Is the CCSD density matrix that of any state? The phosphonium ion (PH₄⁺) with P–H at 2.8 Å, (8e, 8o)

The model geometry is Td, with these bond lengths in Å: each P–H 1.40. From there P–H1, P–H2, P–H3 and P–H4 are set to 2.8 Å, the pieces moving rigidly. H is the Coulomb Hamiltonian of 8 electrons in the 8 natural orbitals of a ¹A₁ CASSCF/def2-SVP solution, with 5 inner orbitals (3 a₁, 1 b₁, 1 b₂) kept full. This finite model is defined by its integrals in double precision, and its lower bounds say nothing about the continuum.

Orbitals (C2v labels; main atomic weights):
1 (a₁): P 3s
2 (a₁): σ(P–H); H 1s 60%, P 3p 40%
3 (b₁): σ(P–H1, P–H2); H1/H2 1s 60%, P 3p 40%
4 (b₂): σ(P–H3, P–H4); H3/H4 1s 60%, P 3p 40%
5 (a₁): σ*(P–H); H 1s 98%
6 (a₁): σ*(P–H); P 3p 59%, H 1s 40%
7 (b₁): σ*(P–H1, P–H2); P 3p 59%, H1/H2 1s 40%
8 (b₂): σ*(P–H3, P–H4); P 3p 59%, H3/H4 1s 40%

The determinant Φ with occupations |22220000⟩ lies at −341.9062 hartree. E is H's lowest singlet eigenvalue, in millihartree (mEh) from there, and −E will be called the correlation energy. Which positivity conditions do the CCSD moments break, and does that take the CCSD energy below E?

Energy bounds are rounded outwards (lower ones down, upper ones up), and the Hartree–Fock, MP2, CCSD and CCSD(T) energies towards E. The bounds' gaps, and the percentages that follow, come from the printed numbers.

⟨H⟩ is linear in the one- and two-electron density matrices (the moments), so its minimum under conditions that every state obeys is a lower bound, here certified in interval arithmetic. The minimizing moments are called the optimum. With annihilators a, occupations n = a†a and their total N, ⟨B†B⟩ ≥ 0 for any linear combination B of monomials aa (D), a†a† (Q) or a†a (G). For aaa (T1) or a†aa (T2), the three-electron terms cancel in ⟨B†B + BB†⟩ ≥ 0. The moments are spin-invariant, and obey the sum rules ⟨X(N − 8)⟩ = ⟨XS_z⟩ = 0 for X = 1 or a†a.

Full CI (492 ¹A₁ functions) gives a state Ψ with the leading weights |22220000⟩ 0.308, |21121010⟩ 0.065, |21211001⟩ 0.065, |22201100⟩ 0.032, |22021100⟩ 0.032, |22202000⟩ 0.031. Another singlet lies only about 19 mEh higher, so an optimum may resemble a mixture of states more than Ψ. Ψ proves E ≤ −370.21 and is numerically exact, so a lower bound's gap to that is its own slack. MP2, CCSD (iterated from the CISD amplitudes) and CCSD(T) are floating-point values for the same H, on the restricted Hartree–Fock solution that Φ relaxes to. Its HOMO–LUMO gap is 0.22 hartree. In mEh from Φ, it lies at −29.52, MP2 at −224.01, CCSD at −317.84 and CCSD(T) at −349.42.

The CCSD moments are symmetrized matrix elements between its left (Λ) and right states. They obey the sum rules and give its energy, but since the two states differ, squares need not be positive. Like the optima, they are uncertified. In this selection, n with no arrow counts both spins, and S is an orbital's spin.
rounded mean of | Ψ | CCSD | DQG+T1+T2 | DQG
n₁ | 1.965 | 1.965 | 1.957 | 1.908
n₂, n₃, n₄ | 1.389 | 1.582 | 1.389 | 1.439
n₅ | 0.752 | 0.444 | 0.742 | 0.717
n₆, n₇, n₈ | 0.372 | 0.282 | 0.378 | 0.352
a†₇↑a†₇↓a₃↓a₃↑ | −0.171 | −0.199 | −0.178 | −0.237
a†₅↑a†₅↓a₂↓a₂↑ | −0.137 | −0.141 | −0.137 | −0.167
a†₆↑a†₆↓a₂↓a₂↑ | −0.103 | −0.100 | −0.119 | −0.203
S₂·S₃ | −0.082 | −0.100 | −0.079 | −0.084
S₅·S₆ | −0.079 | −0.065 | −0.079 | −0.073

An eigenvalue is the least value of a condition's mean square over B with coefficients of norm 1. For the CCSD moments:
condition | eigenvalue | its operator B
D | −0.0056 | 0.53 a₆↓a₆↑ + 0.53 a₇↓a₇↑ + 0.53 a₈↓a₈↑ − 0.28 a₅↓a₅↑ + 0.16 a₂↓a₂↑ + …
Q | −0.00075 | 0.70 a†₁↑a†₄↓ − 0.70 a†₁↓a†₄↑ + …
G | −0.0023 | 0.38 a†₃↑a₇↑ + 0.38 a†₃↓a₇↓ + 0.38 a†₄↑a₈↑ + 0.38 a†₄↓a₈↓ + 0.34 a†₁↑a₆↑ + …
T1 | −0.0035 | 0.71 a₆↑a₂↓a₂↑ + 0.29 a₇↑a₃↓a₂↑ − 0.29 a₈↑a₄↓a₂↑ − 0.28 a₇↑a₃↑a₂↓ + 0.28 a₈↑a₄↑a₂↓ + …
T2 | −0.041 | 0.24 n₇↓a₂↑ + 0.24 n₈↓a₂↑ + 0.24 n₅↓a₂↑ + 0.24 n₇↑a₂↑ + 0.24 n₈↑a₂↑ + …

CCSD violates D, for example on orbitals 2 [σ(P–H)], 3 [σ(P–H1, P–H2)] and 7 [σ*(P–H1, P–H2)]. Take B₁ = a₃↓a₃↑, B₂ = a₂↓a₂↑ and B₃ = a₇↓a₇↑.
rounded mean of | Ψ | CCSD
B₁†B₁ = n₃↑n₃↓ | 0.59039 | 0.71556
B₂†B₂ = n₂↑n₂↓ | 0.55088 | 0.64893
B₃†B₃ = n₇↑n₇↓ | 0.08205 | 0.06582
B₁†B₂ = a†₃↑a†₃↓a₂↓a₂↑ | 0.04552 | 0.06570
B₁†B₃ = a†₃↑a†₃↓a₇↓a₇↑ | −0.17093 | −0.19911
B₂†B₃ = a†₂↑a†₂↓a₇↓a₇↑ | −0.06751 | −0.10136
For B = 4B₁ + 2B₂ + 15B₃, the last column gives ⟨B†B⟩ = 16×0.71556 + 4×0.64893 + 225×0.06582 + 16×0.06570 − 120×0.19911 − 60×0.10136 = −0.06942, against 6.27713 in Ψ.

CCSD violates Q, for example on orbitals 3 [σ(P–H1, P–H2)], 4 [σ(P–H3, P–H4)], 7 [σ*(P–H1, P–H2)] and 8 [σ*(P–H3, P–H4)]. Take B₁ = a†₄↓a†₇↑, B₂ = a†₃↑a†₈↓ and B₃ = a†₃↑a†₄↓.
rounded mean of | Ψ | CCSD
B₁†B₁ = (1−n₄↓)(1−n₇↑) = 1 − n₄↓ − n₇↑ + n₄↓n₇↑ | 0.24464 | 0.20773
B₂†B₂ = (1−n₃↑)(1−n₈↓) = 1 − n₃↑ − n₈↓ + n₃↑n₈↓ | 0.24464 | 0.20773
B₃†B₃ = (1−n₃↑)(1−n₄↓) = 1 − n₃↑ − n₄↓ + n₃↑n₄↓ | 0.10110 | 0.00175
B₁†B₂ = a₇↑a₄↓a†₃↑a†₈↓ = a†₃↑a†₈↓a₇↑a₄↓ | 0.00050 | 0.00705
B₁†B₃ = (1 − n₄↓)a†₃↑a₇↑ | 0.01186 | 0.01456
B₂†B₃ = −(1 − n₃↑)a†₄↓a₈↓ | 0.01186 | 0.01456
For B = B₁ + B₂ − 13B₃, the last column gives ⟨B†B⟩ = 0.20773 + 0.20773 + 169×0.00175 + 2×0.00705 − 26×0.01456 − 26×0.01456 = −0.03181, against 16.95946 in Ψ.

CCSD violates G, for example on orbitals 3 [σ(P–H1, P–H2)], 4 [σ(P–H3, P–H4)], 7 [σ*(P–H1, P–H2)] and 8 [σ*(P–H3, P–H4)]. Take B₁ = a†₃↑a₄↓, B₂ = a†₇↑a₈↓ and B₃ = a†₃↑a₈↓.
rounded mean of | Ψ | CCSD
B₁†B₁ = (1−n₃↑)n₄↓ = n₄↓ − n₃↑n₄↓ | 0.20442 | 0.20750
B₂†B₂ = (1−n₇↑)n₈↓ = n₈↓ − n₇↑n₈↓ | 0.15272 | 0.13986
B₃†B₃ = (1−n₃↑)n₈↓ = n₈↓ − n₃↑n₈↓ | 0.06088 | 0.00151
B₁†B₂ = a†₄↓a₃↑a†₇↑a₈↓ = a†₄↓a†₇↑a₈↓a₃↑ | 0.00050 | 0.00705
B₁†B₃ = (1 − n₃↑)a†₄↓a₈↓ | −0.01186 | −0.01456
B₂†B₃ = −n₈↓a†₃↑a₇↑ | 0.01229 | −0.00989
For B = B₁ + B₂ + 13B₃, the last column gives ⟨B†B⟩ = 0.20750 + 0.13986 + 169×0.00151 + 2×0.00705 − 26×0.01456 − 26×0.00989 = −0.01905, against 10.65804 in Ψ.

CCSD violates T1, for example on orbitals 1 [P 3s], 3 [σ(P–H1, P–H2)], 5, 6 [σ*(P–H)] and 7 [σ*(P–H1, P–H2)]. Take B₁ = a₇↑a₆↑a₃↑, B₂ = a₇↑a₃↑a₁↑ and B₃ = a₇↑a₅↑a₃↑ (braces are anticommutators).
rounded mean of | Ψ | CCSD
{B₁†, B₁} = n₃↑n₆↑n₇↑ + (1−n₃↑)(1−n₆↑)(1−n₇↑) = 1 − n₃↑ − n₆↑ − n₇↑ + n₃↑n₆↑ + n₃↑n₇↑ + n₆↑n₇↑ | 0.10091 | 0.07083
{B₂†, B₂} = n₁↑n₃↑n₇↑ + (1−n₁↑)(1−n₃↑)(1−n₇↑) | 0.04591 | 0.04538
{B₃†, B₃} = n₃↑n₅↑n₇↑ + (1−n₃↑)(1−n₅↑)(1−n₇↑) | 0.04591 | 0.04538
{B₁†, B₂} = −[n₃↑n₇↑ − (1−n₃↑)(1−n₇↑)]a†₆↑a₁↑ = (1 − n₃↑ − n₇↑)a†₆↑a₁↑ | 0.00290 | 0.00439
{B₁†, B₃} = [n₃↑n₇↑ − (1−n₃↑)(1−n₇↑)]a†₆↑a₅↑ = −(1 − n₃↑ − n₇↑)a†₆↑a₅↑ | 0.04199 | 0.05671
{B₂†, B₃} = −[n₃↑n₇↑ − (1−n₃↑)(1−n₇↑)]a†₁↑a₅↑ = (1 − n₃↑ − n₇↑)a†₁↑a₅↑ | 0.00000 | 0.00000
For B = 7B₁ − B₂ − 9B₃, the last column gives ⟨B†B + BB†⟩ = 49×0.07083 + 0.04538 + 81×0.04538 − 14×0.00439 − 126×0.05671 + 18×0.00000 = −0.01509, against 3.37787 in Ψ.

The lower bounds L are:
conditions | L | gap over −E | seconds
DQ | −1446.67 | 291% | 0.08
DQG | −402.00 | 8.6% | 0.09
DQG+T1 | −385.87 | 4.2% | 0.3
DQG+T1+T2 | −374.60 | 1.2% | 1.7
Each comes with an identity ⟨H⟩ − L = a sum of squares, which holds for any moments that obey the sum rules. Split by condition, the certificates found give, in mEh:
certificate | moments | D | Q | G | T1 | T2 | rounding | ⟨H⟩ − L
DQ | Ψ | 595.45 | 480.99 | – | – | – | 0.02 | 1076.46
DQ | CCSD | 603.68 | 525.15 | – | – | – | 0.00 | 1128.83
DQG | Ψ | 8.57 | 7.36 | 15.85 | – | – | 0.01 | 31.79
DQG | CCSD | 25.92 | 10.90 | 47.34 | – | – | 0.00 | 84.16
DQG+T1 | Ψ | 0.56 | 3.75 | 4.53 | 6.81 | – | 0.01 | 15.66
DQG+T1 | CCSD | 5.89 | 6.01 | 32.03 | 24.11 | – | −0.01 | 68.03
DQG+T1+T2 | Ψ | 0.59 | 0.07 | 0.43 | 1.04 | 2.25 | 0.01 | 4.39
DQG+T1+T2 | CCSD | 12.80 | 0.65 | 11.06 | 10.66 | 21.60 | −0.01 | 56.76

CCSD is at least 52.37 mEh above E (about 14% of −E), although no state has its moments. CCSD(T) is at least 20.79 mEh above E (about 5.6% of −E). MP2 is at least 146.20 mEh above E (about 39% of −E).